Choosing N-representability conditions beyond P, Q and G: 4 electrons in 6 orbitals of the anion BC#[C-] with its C2–C3 bond stretched to 2.00 Å

The anion C₂H₂B⁻ (SMILES BC#[C-], with its heavy atoms numbered from the left), with its C2–C3 bond stretched from 1.26 to 2.00 Å. It lies in the yz plane. Bond lengths in Å: B–C2 1.47. We keep 4 electrons in 6 localized RHF/6-31G* orbitals, and freeze the other 16. Filled in the mean field: 1 = σ(C2–C3), 2 = πx(B–C2). Empty: 3 = px(C3), 4 = σ*(C2–C3), 5 = py(C2), 6 = πx*(B–C2).

H = Σ h_pq E_pq + ½ Σ (pq|rs)(E_pq E_rs − δ_qr E_ps), where E_pq = a_p†a_q + b_p†b_q, and a and b annihilate up and down electrons. Our bounds are for this finite model, defined by these rounded integrals, with h_pq = h_qp, (pq|rs) = (qp|rs) = (rs|pq) and all others zero. All energies are in millihartree.
h11 = −1668, h22 = −1285, h33 = −779, h44 = −938, h55 = −1348, h66 = −858, h14 = −244, h23 = 54, h26 = 282, h36 = −18
(11|11) = 582, (11|22) = 390, (11|33) = 360, (11|44) = 485, (11|55) = 487, (11|66) = 327, (22|22) = 429, (22|33) = 226, (22|44) = 304, (22|55) = 427, (22|66) = 394, (33|33) = 597, (33|44) = 500, (33|55) = 285, (33|66) = 187, (44|44) = 567, (44|55) = 390, (44|66) = 255, (55|55) = 564, (55|66) = 369, (66|66) = 437
(12|12) = 38, (13|13) = 9, (14|14) = 123, (15|15) = 57, (16|16) = 28, (23|23) = 15, (24|24) = 10, (25|25) = 18, (26|26) = 103, (34|34) = 29, (35|35) = 4, (36|36) = 4, (45|45) = 23, (46|46) = 9, (56|56) = 11
(11|14) = 84, (11|23) = −8, (11|26) = −125, (11|36) = 20, (22|14) = 88, (22|23) = −38, (22|26) = −64, (22|36) = 16, (33|14) = −101, (33|23) = 51, (33|26) = −48, (33|36) = 5, (44|14) = −45, (44|23) = 24, (44|26) = −85, (44|36) = 13, (55|14) = 110, (55|23) = −31, (55|26) = −113, (55|36) = 24, (66|14) = 77, (66|23) = −37, (66|26) = 8, (66|36) = 5
(12|16) = −32, (12|24) = 16, (12|34) = −10, (12|46) = −17, (13|16) = 1, (13|24) = −4, (13|34) = −14, (13|46) = 2, (14|23) = −31, (14|26) = −41, (14|36) = 10, (15|45) = 31, (16|24) = −14, (16|34) = 7, (16|46) = 15, (23|26) = 6, (23|36) = −3, (24|34) = 1, (24|46) = −9, (25|35) = −3, (25|56) = −13, (26|36) = −17, (34|46) = 3, (35|56) = 3

How cheaply can we bound the energy E of the lowest singlet to within 0.15? The variational 2-RDM (two-electron reduced density matrix) lower bound, or bootstrap, is a semidefinite program. Its unknowns are the one- and two-body moments (expectation values), and it minimizes ⟨H⟩ under conditions that the true state meets. The moments that it finds, the minimizer, need not be those of any state. They can be taken real, and averaged over spin rotations and the changes of orbitals' signs that leave H unchanged. We start with the sum rules ⟨N⟩ = 4, ⟨E_pq N⟩ = 4⟨E_pq⟩ and ⟨S²⟩ = 0, and with ⟨O†O⟩ ≥ 0 for every O that removes two electrons (the P condition), adds two (Q) or moves one (G). At each step we try further conditions, going on to larger ones, up to a limit, if none gains much. We shortlist them by their results, and from that list keep the cheapest that meets the target, or else the cheapest that gains at least two thirds as much as the best.

For orbital 1, say, α1 = a1†a1, β1 = b1†b1, α1′ = 1 − α1, n1 = E11, m1 = 2 − n1, S1 is its spin, and z1, s1 and d1 project on zero, single and double occupation. A configuration lists the number of electrons in each orbital. The upper bound comes from a trial state, here the lowest singlet eigenvector, at −3452.983. Its main configurations, with their weights rounded down, are 220000 94.9%, 200002 2.3%, 020200 1.0%, 110101 0.47%, 020020 0.37%, 111100 0.30%. Numbers are computed in floating point unless they are called proved. Proved bounds are rounded outwards. Unproved energies and gains can be off by 1 in their last digit, as we round them so that they add up. Working uses the printed numbers, an expectation value given without working uses the unrounded moments, and a 0 may be a small number rounded.

Step 1. P, Q and G give −3456.129, which leaves a gap of 3.146. We show a few of the moments, rounded, in units of 10⁻⁴. We mostly pick ones that differ a lot from the trial state's, or that a test below depends on.
moment | meaning | trial state | minimizer
z1 | σ(C2–C3) empty | 152 | 198
m1m2 | holes in σ(C2–C3) times holes in πx(B–C2) | 105 | 340
m2n5 | holes in πx(B–C2) times electrons in py(C2) | 57 | 277
n4n5 | electrons in σ*(C2–C3) times electrons in py(C2) | 1 | 127
S1·S6 | spin correlation of σ(C2–C3) and πx*(B–C2) | 9 | 19
E51² | a pair from σ(C2–C3) to py(C2) | −1236 | −1619
E54² | a pair from σ*(C2–C3) to py(C2) | 130 | 166
Against the trial state, the minimizer changes the terms of H that move no electrons by +4.04. Among the others, it saves most on moving a pair from σ(C2–C3) to py(C2) (−2.19), then two electrons from σ(C2–C3) and πx(B–C2) to σ*(C2–C3) and πx*(B–C2) (−1.99), then a pair from σ(C2–C3) to σ*(C2–C3) (−1.43).
With K = n3 + n4 + n5 + n6 electrons excited, ⟨K(K − 1)⟩/⟨K⟩ would be 1 for double excitations alone. It is 1.03 in the trial state and 1.46 in the minimizer, whose excitations come in larger bunches.

Erdahl's T1 condition is ⟨O†O + OO†⟩ ≥ 0 for any sum O of products of three annihilators. The three-body terms cancel. T2 is like T1, but for products of a creator followed by two annihilators. The negative eigenvalues of the whole T1 matrix, over spin orbitals, add up to −366 in those units, with most weight on products of the orbitals 125 (21%), 114 (21%), 144 (19%) and 124 (6%). Those of T2 add up to −3955, led by 4†25 (7%), 5†14 (6%), 2†14 (5%) and 1†14 (4%).

To find the numbered tests, we scan thousands of simple inequalities at the minimizer, and pick a few that it breaks, favouring short ones with a large estimated gain.

(1) The spin of πx*(B–C2) can couple to σ(C2–C3) only while that holds one electron, and S1·S6 is −¾ in a singlet and ¼ in a triplet. So S1·S6 ≤ ¼ s1.
⟨¼ s1 − S1·S6⟩ = ¼(35) − 19 = −10.25, which is impossible. The trial state gives 12.2. Mixing in 10.25/22.45 ≈ 46% of the trial state would repair it, so alone it can close at most that much of the gap.

(2) An orbital that is empty or doubly occupied acts as a spin ½ (Anderson's pseudospin), which adding a pair flips. W = ¼[(n4 − 1)(n5 − 1) + (E45² + E54²)] is a product of the pseudospins of σ*(C2–C3) and py(C2). It is ¼ or −¾ if neither is singly occupied, and otherwise 0. So W ≤ ¼(1 − s4).
⟨¼(1 − s4) − W⟩ = ⟨¼ n5 + ½ d4 − ¼ n4n5 − ½ E54²⟩ = ¼(171) + ½(122) − ¼(127) − ½(166) = −11, which is impossible. The trial state gives 15.7.

(3) The spin of σ(C2–C3) can't pair fully with πx(B–C2) and σ*(C2–C3) at once. They have spin j ≤ 1, and its product with a spin ½ is at least −(j + 1)/2. So S1·(S2 + S4) ≥ −s1.
⟨s1 + S1·S2 + S1·S4⟩ = 35 + (−29) + (−25) = −19, which is impossible. The trial state gives 9.6.

Braces limit O to some orbitals. Three sets in braces give the orbitals for each of O's three factors. Doublet or quartet limits O to that spin. We can ask that a few orbitals have a positive reduced density matrix, with only the electron numbers and spins that the other orbitals can complete. Its higher moments are new unknowns, shared with any other condition on those orbitals. The Brillouin conditions are ⟨[H, E_pq]⟩ = 0, which holds in any eigenstate.
A condition's cost is its number of Lagrange multipliers: one for an equation or inequality, and r(r + 1)/2 for each spin block with r rows, which makes 2034 for P, Q and G. Its least eigenvalue is that of its matrix at the current minimizer, in the moments' units, with a row for each distinct product of operators. Its gain is the rise in the bound when we add it and solve again. A density matrix has a row for each allowed state. Higher moments are chosen to make the least eigenvalue as large as possible, even where kept conditions share them.
To search for good orbitals for a type of condition, we estimate the gains of many choices, solve with up to three of the most promising, and list the best. Other candidates may just take the orbitals of a numbered test. In all we solve with 16 conditions, and list 10.
condition | cost | least eigenvalue | gain
(1) alone | 1 | – | 0.043
density matrix of {4,5} | 15 | −6.7 | 0.062
Brillouin conditions | 15 | – | 0.000
(2) for every choice of orbitals | 30 | – | 0.039
T2 on {4,5} | 39 | −12 | 0.029
quartet T2 on {1,4,5} | 45 | −25 | 0.328
(3) for every choice of orbitals | 60 | – | 0.131
density matrix of {1,2,4} | 91 | −1.4 | 0.233
T1 on {1,4,5,6} | 220 | −35 | 0.582
T1 on {1,4}{1,2,5}{4,5,6} | 396 | −35 | 0.690
Nothing comes from the Brillouin conditions, since P, Q and G are the same in any orbitals, so that no rotation of the minimizer can lower its energy. We keep T1 on {1,4,5,6}, and the gap falls to 2.564.

Step 2.
moment | meaning | trial state | minimizer
z1 | σ(C2–C3) empty | 152 | 197
m1m2 | holes in σ(C2–C3) times holes in πx(B–C2) | 105 | 263
m2n5 | holes in πx(B–C2) times electrons in py(C2) | 57 | 191
E12E64 | electrons from πx(B–C2) to σ(C2–C3) and from σ*(C2–C3) to πx*(B–C2) | 341 | 441
E61E42 | electrons from σ(C2–C3) to πx*(B–C2) and from πx(B–C2) to σ*(C2–C3) | 314 | 570
⟨K(K − 1)⟩/⟨K⟩ is 1.35, against 1.03 in the trial state.

The negative eigenvalues of T1 add up to −321, led by 125 (21%), 126 (17%), 124 (11%) and 114 (9%). Those of T2 add up to −3040, led by 1†14 (5%), 1†12 (5%), 4†26 (5%) and 1†16 (4%).

(4) This tests the amplitude for moving two electrons from πx(B–C2) and σ*(C2–C3) to σ(C2–C3) and πx*(B–C2) with the T2 operators u = b1†a1a4 and v = b2†a1a6, writing (u,v) for ⟨u†v + vu†⟩.
(u,u) = ⟨α1β1′α4 + α1′β1α4′⟩ = ⟨½ m1 − z1 + ⅔ S1·S4⟩ = ½(437) − 197 + ⅔(−35) ≈ −1.8, which is already impossible
(v,v) = ⟨α1β2′α6 + α1′β2α6′⟩ = ⟨½ m1 − ¼ m1m2 − ¼ m1n6 + ¼ m2n6 + ⅓ S1·S2 + ⅓ S1·S6 + ⅓ S2·S6⟩ = ½(437) − ¼(263) − ¼(173) + ¼(1147) + ⅓(−23) + ⅓(20) + ⅓(−16) ≈ 390
(u,v) = ⟨−a6†b1†b2a4⟩ = ⟨−⅓ E12E64 − ⅙ E62E14⟩ = −⅓(441) − ⅙(−302) ≈ −97
For O = 5u + v, (O,O) = 25(−1.8) + 390 + 10(−97) = −625, which is impossible. The trial state gives 71.

(5) W = 2 S1·S4 + S1·S2 vanishes unless σ(C2–C3) has an unpaired electron. If only orbital 4 has one too, W ≥ −3/2, and if only 2 has, W ≥ −¾. If both have, W is ¾ in the quartet and −¾ ± ½√3 in the doublets. So, rounding down, W ≥ −(13/8) s1.
⟨(13/8) s1 + 2 S1·S4 + S1·S2⟩ = (13/8)(42) + 2(−35) + (−23) = −24.75, which is impossible. The trial state gives 21.6. So alone it can close at most 24.75/46.35 ≈ 53% of the gap.

We solve with 17 conditions, and list 9.
condition | cost | least eigenvalue | gain
(5) alone | 1 | – | 0.137
(4) with any coefficients | 3 | −25 | 0.693
Brillouin conditions | 15 | – | 0.000
T1 on {1,2}{4,6}{1,2,6} | 115 | −12 | 0.042
T1 on {1,2,4,6} | 220 | −12 | 0.046
density matrices of all pairs | 225 | −5.0 | 0.127
density matrices of {1,2,6}, {1,4,5} and {1,4,6} | 273 | −3.0 | 1.160
quartet T2 on {1,2,4,6} | 300 | −33 | 1.377
T2 on {1,4,6} | 423 | −16 | 0.221
We keep the density matrices of {1,2,6}, {1,4,5} and {1,4,6}, and the gap falls to 1.404.

Step 3.
moment | meaning | trial state | minimizer
z1 | σ(C2–C3) empty | 152 | 173
m1m2 | holes in σ(C2–C3) times holes in πx(B–C2) | 105 | 187
m2n5 | holes in πx(B–C2) times electrons in py(C2) | 57 | 132
E12E64 | electrons from πx(B–C2) to σ(C2–C3) and from σ*(C2–C3) to πx*(B–C2) | 341 | 396
E61E42 | electrons from σ(C2–C3) to πx*(B–C2) and from πx(B–C2) to σ*(C2–C3) | 314 | 426
⟨K(K − 1)⟩/⟨K⟩ is 1.20, against 1.03 in the trial state.

The negative eigenvalues of T1 add up to −176, led by 125 (22%), 124 (18%), 126 (16%) and 123 (11%). Those of T2 add up to −1584, led by 4†26 (5%), 2†12 (5%), 1†12 (4%) and 1†14 (4%).

(6) This tests the amplitude for moving two electrons from πx(B–C2) and σ*(C2–C3) to σ(C2–C3) and πx*(B–C2) with the T2 operators u = b1†a1a4, v = b2†a1a6, w = b4†a2a6 and x = b6†a1a6.
(u,u) = ⟨α1β1′α4 + α1′β1α4′⟩ = ⟨½ m1 − z1 + ⅔ S1·S4⟩ = 9
(v,v) = ⟨α1β2′α6 + α1′β2α6′⟩ = ⟨½ m1 − ¼ m1m2 − ¼ m1n6 + ¼ m2n6 + ⅓ S1·S2 + ⅓ S1·S6 + ⅓ S2·S6⟩ = 394
(w,w) = ⟨α2β4′α6 + α2′β4α6′⟩ = ⟨½ n6 + ¼ m2n4 − ¼ m2n6 − ¼ n4n6 + ⅓ S2·S4 + ⅓ S2·S6 + ⅓ S4·S6⟩ = 10
(x,x) = ⟨α1α6β6′ + α1′α6′β6⟩ = ⟨½ n6 − d6 + ⅔ S1·S6⟩ = 36
(u,v) = ⟨−a6†b1†b2a4⟩ = ⟨−⅓ E12E64 − ⅙ E62E14⟩ = −84
(u,w) = 0
(u,x) = ⟨−a4†b6†b1a6⟩ = ⟨−⅙ E41n6 − ⅓ E61E46⟩ = −1
(v,w) = ⟨−a1†b4†b2a2⟩ = ⟨−½ E12E42⟩ = 11
(v,x) = ⟨b6†b2α1′ − b6†b2α6⟩ = ⟨−½ E62n6 + ⅓ E62m1 − ⅙ E61E12⟩ = 16
(w,x) = ⟨−a2†b6†b4a1⟩ = ⟨−⅓ E21E64 − ⅙ E61E24⟩ = −16
For O = 5u + v − w − x, (O,O) = 25(9) + 394 + 10 + 36 + 10(−84) − 10(0) − 10(−1) − 2(11) − 2(16) + 2(−16) = −251, which is impossible. The trial state gives 94. So alone it can close at most 251/345 ≈ 73% of the gap.

We solve with 13 conditions, and list 7.
condition | cost | least eigenvalue | gain
(6) alone | 1 | – | 0.127
(6) with any coefficients | 10 | −9.4 | 0.140
T1 on {1,2,4,6} | 220 | −2.6 | 0.002
density matrices of {2,3,6}, {2,4,6} and {2,5,6} | 273 | −0.49 | 0.181
quartet T2 on {1,2,4,6} | 300 | −15 | 0.393
T2 on {2,3,6} | 423 | −1.2 | 0.010
T1 on {1,4,5}{1,4,5}{2,3,6} | 423 | −20 | 0.210
We keep quartet T2 on {1,2,4,6}, and the gap falls to 1.011.

Step 4.
moment | meaning | trial state | minimizer
d5 | py(C2) doubly occupied | 52 | 61
n3 | electrons in px(C3) | 43 | 74
m2n5 | holes in πx(B–C2) times electrons in py(C2) | 57 | 122
E41E62 | electrons from σ(C2–C3) to σ*(C2–C3) and from πx(B–C2) to πx*(B–C2) | 991 | 1080
E52E65 | electrons from πx(B–C2) to py(C2) and from py(C2) to πx*(B–C2) | −3 | 11
Against the trial state, the minimizer changes the terms of H that move no electrons by +2.27. Among the others, it saves most on moving two electrons from σ(C2–C3) and πx(B–C2) to σ*(C2–C3) and πx*(B–C2) (−0.71), then a pair from σ(C2–C3) to py(C2) (−0.59), then a pair from σ(C2–C3) to σ*(C2–C3) (−0.41).

The negative eigenvalues of T1 add up to −56, led by 113 (23%), 114 (15%), 124 (14%) and 226 (12%). Those of T2 add up to −887, led by 4†26 (6%), 5†13 (5%), 2†12 (4%) and 3†26 (4%).

(7) This tests the amplitude for moving an electron from πx(B–C2) to πx*(B–C2) with the T2 operators u = b5†a5a6 and v = b5†a2a5.
(u,u) = ⟨α5β5′α6 + α5′β5α6′⟩ = ⟨½ n5 − d5 + ⅔ S5·S6⟩ = ½(124) − 61 + ⅔(−3) = −1, which is already impossible
(v,v) = ⟨α2α5β5′ + α2′α5′β5⟩ = ⟨½ n5 − d5 + ⅔ S2·S5⟩ = ½(124) − 61 + ⅔(0) = 1
(u,v) = ⟨−a6†a2α5 + a6†a2β5⟩ = ⟨⅙ E62n5 + ⅓ E52E65⟩ = ⅙(−1) + ⅓(11) = 3.5
For O = 3u − 2v, (O,O) = 9(−1) + 4(1) − 12(3.5) = −47, which is impossible. The trial state gives 0.

T2′ extends T2 by letting each of its two squares add its own single annihilators, on any of the same orbitals, to O.
We solve with 32 conditions, and list 12. From a long list like this one we also drop some at random, but never the best of all.
condition | cost | least eigenvalue | gain
(7) alone | 1 | – | 0.031
T2 on {5}†{5}{2,6} | 13 | −4.3 | 0.032
T2 on {5,6} | 39 | −0.82 | 0.003
density matrices of {2,3,6}, {2,5,6} and {3,5,6} | 273 | −0.54 | 0.113
T1 on {1,4,5}{1,4,5}{2,3,6} | 423 | −3.7 | 0.020
T1 on {1,4}{1,2,3,4}{1,2,4,6} | 451 | −1.5 | 0.001
quartet T2 on {2,3,4,6}†{1,3,4,6}{2,3,4,6} | 820 | −7.9 | 0.270
T1 on {1,2,4,5,6} | 875 | −1.8 | 0.039
density matrices of {1,2,4,6} and {2,3,5,6} | 1014 | −0.98 | 0.604
quartet T2 on {1,2,3,4,6} | 1275 | −12 | 0.445
all of T1 | 2695 | −11 | 0.321
T2′ on {1,3,4,6}†{1,2,6}{1,2,4,6} | 2785 | −12 | 0.253
The last addition has cut the gain of T1 on {1,4,5}{1,4,5}{2,3,6} from 0.210 to 0.020. We keep the density matrices of {1,2,4,6} and {2,3,5,6}, and the gap falls to 0.407.

Step 5.
moment | meaning | trial state | minimizer
n3 | electrons in px(C3) | 43 | 57
m1n3 | holes in σ(C2–C3) times electrons in px(C3) | 39 | 60
n3n5 | electrons in px(C3) times electrons in py(C2) | 1 | 23
E41² | a pair from σ(C2–C3) to σ*(C2–C3) | −2029 | −2059
E51² | a pair from σ(C2–C3) to py(C2) | −1236 | −1302

The negative eigenvalues of T1 add up to −21, led by 113 (32%), 223 (21%), 114 (19%) and 124 (14%). Those of T2 add up to −258, led by 5†13 (10%), 4†25 (5%), 5†55 (4%) and 4†14 (4%).

(8) This tests the amplitude for moving a pair from σ(C2–C3) to py(C2) with the T2 operators u = b5†a1b3, v = a3†a1a5, w = b5†b2a4 and x = b1†b3a5.
(u,u) = ⟨α1β3β5′ + α1′β3′β5⟩ = ⟨½ n3 − ¼ m1n3 + ¼ m1n5 − ¼ n3n5 − ⅓ S1·S3 + ⅓ S1·S5 − ⅓ S3·S5⟩ = 51
(v,v) = ⟨α1α3′α5 + α1′α3α5′⟩ = ⟨½ n5 + ¼ m1n3 − ¼ m1n5 − ¼ n3n5 − ⅓ S1·S3 + ⅓ S1·S5 − ⅓ S3·S5⟩ = 20
(w,w) = ⟨β2α4β5′ + β2′α4′β5⟩ = ⟨½ n4 − ¼ m2n4 + ¼ m2n5 − ¼ n4n5 − ⅓ S2·S4 − ⅓ S2·S5 + ⅓ S4·S5⟩ = 144
(x,x) = ⟨β1′β3α5 + β1β3′α5′⟩ = ⟨1 − ½ m1 − ½ n3 − ½ n5 + ¼ m1n3 + ¼ m1n5 + ¼ n3n5 − ⅓ S1·S3 + ⅓ S1·S5 − ⅓ S3·S5⟩ = 9778
(u,v) = ⟨a5†b5†b3a3⟩ = ⟨½ E53²⟩ = 9
(u,w) = ⟨−a4†b2†b3a1⟩ = ⟨−⅙ E21E43 − ⅓ E41E23⟩ = 35
(u,x) = ⟨a5†b5†b1a1⟩ = ⟨½ E51²⟩ = −651
(v,w) = 0
(v,x) = ⟨a3†b3†b1a1⟩ = ⟨½ E31²⟩ = −51
(w,x) = 0
For O = 16u − 4v − 4w + x, (O,O) = 256(51) + 16(20) + 16(144) + 9778 − 128(9) − 128(35) + 32(−651) + 32(0) − 8(−51) − 8(0) = −598, which is impossible. The trial state gives 794.

We solve with 14 conditions, and list 9.
condition | cost | least eigenvalue | gain
(8) with any coefficients | 10 | −2.0 | 0.007
density matrices of all pairs | 225 | 0 | 0.000
density matrices of {1,2,3}, {1,2,5}, {1,3,4} and {1,3,5} | 364 | −0.70 | 0.097
quartet T2 on {1,2,3,4,6} | 1275 | −4.2 | 0.095
T2 on {1,3,5}†{1,2,3}{3,4,5} | 1626 | −3.0 | 0.014
T2 on {1,2,3,5} | 2380 | −4.4 | 0.056
all of T1 | 2695 | −7.7 | 0.093
T2′ on {1,2,3,5} | 2928 | −8.4 | 0.056
T2 on {1,2,3,4,6}†{1,2,4}{1,3,4,6} | 6085 | −5.4 | 0.162
We keep T2 on {1,2,3,4,6}†{1,2,4}{1,3,4,6}, and the gap falls to 0.245.

Step 6. The unit is now 10⁻⁵.
moment | meaning | trial state | minimizer
n3 | electrons in px(C3) | 434 | 556
n3n5 | electrons in px(C3) times electrons in py(C2) | 14 | 241
S2·S3 | spin correlation of πx(B–C2) and px(C3) | −275 | −347
E32 | an electron from πx(B–C2) to px(C3) | 2342 | 2583
E51² | a pair from σ(C2–C3) to py(C2) | −12356 | −12940

The negative eigenvalues of T1 add up to −120, led by 113 (54%), 223 (19%), 114 (14%) and 124 (8%). Those of T2 add up to −1251, led by 5†13 (23%), 5†55 (8%), 5†15 (7%) and 4†25 (6%).

We solve with 10 conditions, and list 8.
condition | cost | least eigenvalue | gain
Brillouin conditions | 15 | – | 0.000
density matrices of all pairs | 225 | 0.39 | 0.000
density matrices of {1,2,3}, {1,2,5}, {1,3,4} and {1,3,5} | 364 | −7.2 | 0.078
T1 on {1,2,3,4,5} | 875 | −12 | 0.003
all of T1 | 2695 | −51 | 0.061
quartet T2 | 4095 | −42 | 0.046
T2′ on {1,2,3,4,5} | 10455 | −123 | 0.069
T2′ on {1,2,3,4,5,6}†{1,2,5}{1,2,3,4,5,6} | 17853 | −159 | 0.119
We keep T2′ on {1,2,3,4,5,6}†{1,2,5}{1,2,3,4,5,6}, and the gap falls to 0.126.

These six additions cost 25745, and meet the target. Leaving out each addition in turn would lose 0.000, 0.014, 0.000, 0.108, 0.034 and 0.119. So quartet T2 on {1,2,4,6}, the costliest that the target can spare, could now be dropped, which would save 300 and leave a gap of 0.126. For comparison, P, Q and G would leave 1.573 with all of T1 at a cost of 2695, or 0.035 with all of T2′ at a cost of 30201.

For the conditions that we kept, the Lagrange multipliers write H as a constant plus terms with nonnegative expectation values (a sum-of-squares certificate, too long to print). Rounding them and the trial state, checking in exact arithmetic and rounding the result outwards proves −3453.109 ≤ E ≤ −3452.982.
Evaluating the certificate in the trial state shows where the remaining gap is, rounded so as to add up: 0.004 in P, 0.034 in Q, 0.029 in G, 0.004 in the density matrices of {1,2,6}, {1,4,5} and {1,4,6}, 0.012 in the density matrices of {1,2,4,6} and {2,3,5,6}, 0.019 in T2 on {1,2,3,4,6}†{1,2,4}{1,3,4,6} and 0.024 in T2′ on {1,2,3,4,5,6}†{1,2,5}{1,2,3,4,5,6}. The other conditions have under 0.001 each.